Lower bounds from spin-reflection positivity for a nine-site piece of the triangular lattice in the attractive Hubbard model

The sites, with one orbital each, lie on a triangular grid:

 1   2       3
   4   5   6   7
     8       9

The 13 nearest-neighbour bonds are 1–2, 4–5–6–7, 1–4, 2–4, 2–5, 3–6, 3–7, 4–8, 5–8, 6–9 and 7–9. The Hamiltonian is H = −t Σ hᵢⱼ + U Σ nᵢ↑nᵢ↓, where hᵢⱼ = Σσ (c†ᵢσ cⱼσ + h.c.) hops along a bond. Here t = −1 and U = −1, so energies are in units of |t|.

E(N) is the lowest energy of this finite lattice model with N electrons. We certify E(10) and its even neighbours.

Bounds are rounded outwards (lower ones down, upper ones up), unless marked ≈. Differences and percentages come from the printed numbers, and errors marked < are rounded up.

Every multiplet of 10 electrons has a state with five of each spin. Its amplitudes form a 126×126 matrix W, indexed by the up and down occupations a and b. H acts as L(W) = TW + WT + D∘W, where T is the one-body operator for five spinless fermions, ∘ multiplies entries and D(a, b) = −a·b. So D is minus a Gram matrix.

Replacing a Hermitian W by |W| can't raise that term and changes no other, so some lowest state has W₀ ⪰ 0 (Lieb). If W ≻ 0 and L(W) ⪰ eW, then E(10) tr(W₀W) = tr(W₀L(W)) ≥ e tr(W₀W). This matrix form of Barta's bound needs only 126×126 factorizations for 15,876 amplitudes. The one-electron levels are −2.066, −1.485, −1.445, −1, −0.267, 0, 0.652, 2.490 and 3.121. W = 1 has L(W) = 2T − 5, so the lowest five give e ≈ 2×(−6.263) − 5 = −17.526. The best determinant found gives −15.50539 and a converged Lanczos vector −15.63194. Errors below are measured from the latter, as shares of the correlation energy between the two, 0.12655.

The matrix exp(−βT) is a number-projected BCS state, and multiplying its entries by exp(−gD), a Gutzwiller factor, keeps it positive. With tr W² = 1 and δ = 10⁻⁷ added to the diagonal, the largest e and the Rayleigh quotient bracket E(10) (a dash is below −100):

β | g = 0 | g = 0.05 | g = 0.1 | g = 0.2 | g = 0.3
0.3 | [−16.37, −11.9] | [−16.41, −11.6] | [−16.44, −11.4] | [−16.51, −11.0] | [−16.57, −10.6]
0.5 | [−16.05, −13.8] | [−16.08, −13.6] | [−16.11, −13.5] | [−16.18, −13.1] | [−16.26, −12.7]
0.7 | [−16.7, −14.6] | [−15.92, −14.5] | [−15.93, −14.4] | [−16.00, −14.2] | [−16.08, −13.9]
1.5 | [–, −15.33] | [−36, −15.37] | [−18.8, −15.38] | [−15.75, −15.33] | [−15.83, −15.21]
3 | [–, −15.43] | [−50, −15.48] | [−28, −15.52] | [−28, −15.536] | [−28, −15.46]
10 | [–, −15.48] | [–, −15.542] | [−89, −15.583] | [−73, −15.601] | [−64, −15.535]

The best lower bound here, at β = 1.5 and g = 0.2, errs by 93%, and the best upper bound, at β = 10 and g = 0.2, by 24%. The latter state's own lower bound is worse than that of W = 1. Lanczos vectors grown from W = 1 needn't be positive, so δ is tuned for their lower bounds.

steps | least eigenvalue of W | δ | E(10) ≥ | error | E(10) ≤ | error
4 | −0.05 | 0.1 | −16.24 | 480% | −14.080 | >1000%
8 | −0.02 | 0.1 | −15.87 | 188% | −15.436 | 155%
12 | −0.02 | 0.3 | −16.10 | 370% | −15.578 | 43%
16 | −0.003 | 0.03 | −16.28 | 512% | −15.6298 | 1.7%
24 | −3×10⁻⁵ | 3×10⁻⁴ | −15.680 | 38% | −15.63194 | <0.008%

After 70 Lanczos steps, W's eigenvalues begin 0.983, 0.117, 0.100, 0.070 and 0.040, and one of the 126 is below 10⁻⁷. With δ = 10⁻⁷ it proves −15.63196 ≤ E(10) ≤ −15.63194, in 0.04 s. Other sectors go the same way.

N | size of W | free electrons | E(N) ≥ | E(N) ≤ | E(N) − E(N − 2)
4 | 36 | −7.102 | −7.9129 | −7.9128 | –
6 | 84 | −9.992 | −11.2576 | −11.2575 | [−3.3448, −3.3446]
8 | 126 | −11.992 | −14.0604 | −14.0603 | [−2.8029, −2.8027]
10 | 126 | −12.526 | −15.6320 | −15.6319 | [−1.5717, −1.5715]
12 | 84 | −12.526 | −16.7217 | −16.7216 | [−1.0898, −1.0896]
14 | 36 | −11.222 | −16.7708 | −16.7707 | [−0.0492, −0.0490]

So at N = 10 the next pair costs 0.4817 to 0.4821 more than the last, against 0.534 for free electrons.